Which excitation classes a density-matrix bound needs: 1-silylbutadiene (C₄H₈Si), (6e, 6o)

The model geometry is Cs, with these bond lengths in Å: C1–C2 1.33; C2–C3 1.44; C3–C4 1.34; Si–C4 1.88; C1–H1 1.08; C1–H2 1.08; C2–H3 1.08; C3–H4 1.08; C4–H5 1.09; Si–H6 1.46; Si–H7, Si–H8 1.47. Angles: C4–C3–C2 124°, C1–C2–C3 124°, Si–C4–C3 125°, H4–C3–C2 116°, H3–C2–C3 116°, H5–C4–C3 117°, H1–C1–C2 122°, H2–C1–C2 121°, H6–Si–C4 110°, H7–Si–C4 109°. Dihedrals: H7–Si–C4–C3 −120°, C4–C3–C2–C1 180°, Si–C4–C3–C2 180°, H4–C3–C2–C1 0°, H3–C2–C3–C4 0°, H5–C4–C3–C2 0°, H1–C1–C2–C3 180°, H2–C1–C2–C3 0°, H6–Si–C4–C3 0°. H is the Coulomb Hamiltonian of 6 electrons in the 6 natural orbitals of a ¹A′ CASSCF/6-31G solution, with 20 inner orbitals (18 a′, 2 a″) kept full. This finite model is defined by its integrals in double precision, and its lower bounds say nothing about the continuum.

Orbitals (Cs labels; main atomic weights):
1 (a′): σ(C1–H1); H1 1s 44%, C1 2p 41%
2 (a″): π(C–C); C2 2p 33%, C3 2p 32%, C1 2p 18%
3 (a″): π(C1–C2, C3–C4); C4 2p 33%, C1 2p 32%, C2 2p 16%
4 (a″): π*(C1–C2, C3–C4); C1 2p 33%, C4 2p 31%, C3 2p 18%
5 (a″): π*(C–C); C2 2p 33%, C3 2p 33%, C1 2p 17%
6 (a′): σ*(C1–H1); H1 1s 54%, C1 2p 26%

The determinant Φ with occupations |222000⟩ lies at −444.8925 hartree. E is H's lowest singlet eigenvalue, in millihartree (mEh) from there, and −E will be called the correlation energy. If operators are sorted by whether each index is filled or empty in Φ, which classes tighten the lower bound?

Energy bounds are rounded outwards (lower ones down, upper ones up). The gaps and percentages that follow come from the printed numbers.

⟨H⟩ is linear in the one- and two-electron density matrices (the moments), so its minimum under conditions that every state obeys is a lower bound, here certified in interval arithmetic. The minimizing moments are called the optimum. With annihilators a, occupations n = a†a and their total N, ⟨B†B⟩ ≥ 0 for any linear combination B of monomials aa (D), a†a† (Q) or a†a (G). For aaa (T1) or a†aa (T2), the three-electron terms cancel in ⟨B†B + BB†⟩ ≥ 0. The moments are spin-invariant, and obey the sum rules ⟨X(N − 6)⟩ = ⟨XS_z⟩ = 0 for X = 1 or a†a.

Full CI (95 ¹A′ functions) gives a state Ψ with the leading weights |222000⟩ 0.898, |211110⟩ 0.037, |220200⟩ 0.035, |022002⟩ 0.0074, |202200⟩ 0.0069, |202020⟩ 0.0063 and occupations 1.981, 1.932, 1.878, 0.127, 0.064, 0.019. Ψ proves E ≤ −78.1342 and is numerically exact, so a lower bound's gap to that is its own slack. DQG gives E ≥ −81.89 in 0.05 s, a gap of 3.7558 mEh, or 4.8% of the correlation energy.

Write o for an annihilator on the filled orbitals 1, 2 and 3, and v for one on the empty 4, 5 and 6. The column Φ has ⟨B†B⟩, or ⟨B†B + BB†⟩, in Φ for a monomial B on distinct spin orbitals. Moments are uncertified. Barring one class of monomials from the B of DQG gives:
class | monomials | Φ | E ≥ without it | factor on the gap
oo (D) | C(6,2) = 15 | 1 | −83.74 | ×1.49
ov (D) | 6×6 = 36 | 0 | −83.08 | ×1.32
vv (D) | C(6,2) = 15 | 0 | −83.84 | ×1.52
o†o† (Q) | C(6,2) = 15 | 0 | −83.78 | ×1.50
o†v† (Q) | 6×6 = 36 | 0 | −82.64 | ×1.20
v†v† (Q) | C(6,2) = 15 | 1 | −83.67 | ×1.47
o†o (G) | 6×6 = 36 | 0 | −135.9 | ×15.4
o†v (G) | 6×6 = 36 | 0 | −140.4 | ×16.6
v†o (G) | 6×6 = 36 | 1 | −132.1 | ×14.4
v†v (G) | 6×6 = 36 | 0 | −140.5 | ×16.6

Without vv, the optimum violates D, for example on orbitals 3 [π(C1–C2, C3–C4)], 4 [π*(C1–C2, C3–C4)] and 6 [σ*(C1–H1)]. Take B₁ = a₃↓a₃↑, B₂ = a₄↓a₄↑ and B₃ = a₆↓a₆↑.
rounded mean of | Ψ | optimum
B₁†B₁ = n₃↑n₃↓ | 0.919 | 0.927
B₂†B₂ = n₄↑n₄↓ | 0.044 | 0.045
B₃†B₃ = n₆↑n₆↓ | 0.008 | 0.010
B₁†B₂ = a†₃↑a†₃↓a₄↓a₄↑ | −0.182 | −0.196
B₁†B₃ = a†₃↑a†₃↓a₆↓a₆↑ | −0.003 | −0.026
B₂†B₃ = a†₄↑a†₄↓a₆↓a₆↑ | 0.001 | −0.014
For B = B₁ + 3B₂ + 3B₃, the last column gives ⟨B†B⟩ = 0.927 + 9×0.045 + 9×0.010 − 6×0.196 − 6×0.026 − 18×0.014 = −0.162, against 0.295 in Ψ.

Without o†o†, the optimum violates Q, for example on orbitals 1 [σ(C1–H1)], 3 [π(C1–C2, C3–C4)] and 4 [π*(C1–C2, C3–C4)]. Take B₁ = a†₄↑a†₄↓, B₂ = a†₃↑a†₃↓ and B₃ = a†₁↑a†₁↓.
rounded mean of | Ψ | optimum
B₁†B₁ = (1−n₄↑)(1−n₄↓) = 1 − n₄↑ − n₄↓ + n₄↑n₄↓ | 0.917 | 0.922
B₂†B₂ = (1−n₃↑)(1−n₃↓) = 1 − n₃↑ − n₃↓ + n₃↑n₃↓ | 0.042 | 0.045
B₃†B₃ = (1−n₁↑)(1−n₁↓) = 1 − n₁↑ − n₁↓ + n₁↑n₁↓ | 0.008 | 0.010
B₁†B₂ = a₄↓a₄↑a†₃↑a†₃↓ = a†₃↑a†₃↓a₄↓a₄↑ | −0.182 | −0.195
B₁†B₃ = a₄↓a₄↑a†₁↑a†₁↓ = a†₁↑a†₁↓a₄↓a₄↑ | −0.008 | −0.044
B₂†B₃ = a₃↓a₃↑a†₁↑a†₁↓ = a†₁↑a†₁↓a₃↓a₃↑ | 0.002 | −0.006
For B = B₁ + 3B₂ + 3B₃, the last column gives ⟨B†B⟩ = 0.922 + 9×0.045 + 9×0.010 − 6×0.195 − 6×0.044 − 18×0.006 = −0.125, against 0.263 in Ψ.

Without v†v, the optimum violates G, for example on orbitals 2 [π(C–C)], 3 [π(C1–C2, C3–C4)], 4 [π*(C1–C2, C3–C4)] and 5 [π*(C–C)]. Take B₁ = a†₃↑a₄↑, B₂ = a†₃↑a₂↑ and B₃ = a†₄↓a₅↓.
rounded mean of | Ψ | optimum
B₁†B₁ = (1−n₃↑)n₄↑ = n₄↑ − n₃↑n₄↑ | 0.045 | 0.154
B₂†B₂ = n₂↑(1−n₃↑) = n₂↑ − n₂↑n₃↑ | 0.059 | 0.129
B₃†B₃ = (1−n₄↓)n₅↓ = n₅↓ − n₄↓n₅↓ | 0.029 | 0.082
B₁†B₂ = (1 − n₃↑)a†₄↑a₂↑ | 0.001 | 0.035
B₁†B₃ = a†₄↑a₃↑a†₄↓a₅↓ = a†₄↑a†₄↓a₅↓a₃↑ | −0.001 | 0.092
B₂†B₃ = a†₂↑a₃↑a†₄↓a₅↓ = a†₂↑a†₄↓a₅↓a₃↑ | −0.029 | −0.109
For B = B₁ − B₂ − B₃, the last column gives ⟨B†B⟩ = 0.154 + 0.129 + 0.082 − 2×0.035 − 2×0.092 − 2×0.109 = −0.107, against 0.075 in Ψ.

Now add one three-index class to DQG. An eigenvalue is the least value of a condition's mean square over B with coefficients of norm 1, here at the DQG optimum (– if above −10⁻⁵).
class | monomials | Φ | eigenvalue | E ≥ | gap closed
ooo (T1) | C(6,3) = 20 | 1 | – | −81.89 | 0%
oov (T1) | C(6,2)×6 = 90 | 0 | −0.0057 | −80.025 | 50%
ovv (T1) | 6×C(6,2) = 90 | 0 | −0.0055 | −80.51 | 37%
vvv (T1) | C(6,3) = 20 | 1 | – | −81.89 | 0%
o†oo (T2) | 6×C(6,2) = 90 | 0 | −0.0010 | −81.81 | 2.1%
o†ov (T2) | 6×6×6 = 216 | 0 | −0.0075 | −80.19 | 45%
o†vv (T2) | 6×C(6,2) = 90 | 1 | – | −81.89 | 0%
v†oo (T2) | 6×C(6,2) = 90 | 1 | – | −81.89 | 0%
v†ov (T2) | 6×6×6 = 216 | 0 | −0.0073 | −80.50 | 37%
v†vv (T2) | 6×C(6,2) = 90 | 0 | −0.00085 | −81.84 | 1.3%

Within oov, the DQG optimum violates T1, for example on orbitals 2 [π(C–C)], 3 [π(C1–C2, C3–C4)] and 5 [π*(C–C)]. Take B₁ = a₅↑a₃↑a₂↓ and B₂ = a₅↓a₃↑a₂↑ (braces are anticommutators).
rounded mean of | Ψ | DQG
{B₁†, B₁} = n₂↓n₃↑n₅↑ + (1−n₂↓)(1−n₃↑)(1−n₅↑) = 1 − n₂↓ − n₃↑ − n₅↑ + n₂↓n₃↑ + n₂↓n₅↑ + n₃↑n₅↑ | 0.0136 | 0.0042
{B₂†, B₂} = n₂↑n₃↑n₅↓ + (1−n₂↑)(1−n₃↑)(1−n₅↓) | 0.0015 | 0.0004
{B₁†, B₂} = [n₃↑ + (1−n₃↑)]a†₂↓a†₅↑a₅↓a₂↑ = a†₂↓a†₅↑a₅↓a₂↑ | 0.0040 | 0.0061
In the last column the cross term's size exceeds the Cauchy–Schwarz limit √(0.0042×0.0004) = 0.0013. For B = B₁ − B₂, ⟨B†B + BB†⟩ = 0.0042 + 0.0004 − 2×0.0061 = −0.0076, against 0.0071 in Ψ. Alone, this 2×2 block gives E ≥ −81.66, closing 6.1% of the gap.

Two classes in the same B also bring their cross terms. The best six of the 21 pairs within T1 or T2:
pair | their separate shares | E ≥ | gap closed
oov with ovv | 50% and 37% | −79.150 | 73%
o†ov with v†ov | 45% and 37% | −79.230 | 71%
o†oo with v†ov | 2.1% and 37% | −79.354 | 68%
o†ov with v†vv | 45% and 1.3% | −79.397 | 66%
ooo with ovv | 0% and 37% | −79.556 | 62%
oov with vvv | 50% and 0% | −79.579 | 62%

Across oov and ovv, the DQG optimum violates T1, for example on orbitals 1 [σ(C1–H1)], 2 [π(C–C)], 5 [π*(C–C)] and 6 [σ*(C1–H1)]. Take B₁ = a₆↑a₅↓a₁↑ and B₂ = a₆↑a₂↓a₁↑.
rounded mean of | Ψ | DQG
{B₁†, B₁} = n₁↑n₅↓n₆↑ + (1−n₁↑)(1−n₅↓)(1−n₆↑) = 1 − n₁↑ − n₅↓ − n₆↑ + n₁↑n₅↓ + n₁↑n₆↑ + n₅↓n₆↑ | 0.00066 | 0.00002
{B₂†, B₂} = n₁↑n₂↓n₆↑ + (1−n₁↑)(1−n₂↓)(1−n₆↑) | 0.00058 | −0.00001
{B₁†, B₂} = [n₁↑n₆↑ − (1−n₁↑)(1−n₆↑)]a†₅↓a₂↓ = −(1 − n₁↑ − n₆↑)a†₅↓a₂↓ | −0.00003 | 0.00007
The last column's −0.00001 for B₂ is already impossible, and the cross term makes it worse. For B = B₁ − B₂, ⟨B†B + BB†⟩ = 0.00002 − 0.00001 − 2×0.00007 = −0.00013, against 0.00130 in Ψ. Alone, this 2×2 block gains next to nothing.

Across o†ov and v†ov, the DQG optimum violates T2, for example on orbitals 1 [σ(C1–H1)], 3 [π(C1–C2, C3–C4)] and 6 [σ*(C1–H1)]. Take B₁ = a†₆↓a₆↑a₃↑ and B₂ = a†₃↓a₆↑a₁↑.
rounded mean of | Ψ | DQG
{B₁†, B₁} = n₃↑n₆↑(1−n₆↓) + (1−n₃↑)(1−n₆↑)n₆↓ = n₆↓ + n₃↑n₆↑ − n₃↑n₆↓ − n₆↑n₆↓ | 0.00131 | 0.00078
{B₂†, B₂} = n₁↑(1−n₃↓)n₆↑ + (1−n₁↑)n₃↓(1−n₆↑) | 0.00032 | 0.00005
{B₁†, B₂} = −[n₆↑ + (1−n₆↑)]a†₃↑a†₃↓a₆↓a₁↑ = −a†₃↑a†₃↓a₆↓a₁↑ | 0.00003 | 0.00042
In the last column the cross term's size exceeds the Cauchy–Schwarz limit √(0.00078×0.00005) = 0.00020. For B = B₁ − 2B₂, ⟨B†B + BB†⟩ = 0.00078 + 4×0.00005 − 4×0.00042 = −0.00070, against 0.00247 in Ψ. Alone, this 2×2 block gains next to nothing.

From the best pair, classes are added according to the eigenvalue that they expose at the last optimum.
added | eigenvalue | spin-adapted operators | E ≥ | gap over −E | DQG gap closed | seconds
oov, ovv | −0.0060 | 72 | −79.150 | 1.3% | 73% | 0.07
vvv | −0.0019 | 81 | −78.606 | 0.60% | 87% | 0.08
o†ov | −0.00037 | 162 | −78.561 | 0.55% | 89% | 0.1
v†oo | −0.00036 | 198 | −78.485 | 0.45% | 91% | 0.1
v†vv | −0.00025 | 234 | −78.410 | 0.35% | 93% | 0.2
o†vv, v†ov | −0.00071 | 351 | −78.2307 | 0.12% | 97% | 0.3
o†oo | −0.00007 | 387 | −78.1645 | 0.039% | 99.2% | 0.4
ooo | not calculated | 396 | −78.1644 | 0.039% | 99.2% | 0.4

With 18% of the operators, oov and ovv bring 74% of what all of T1 and T2 bring.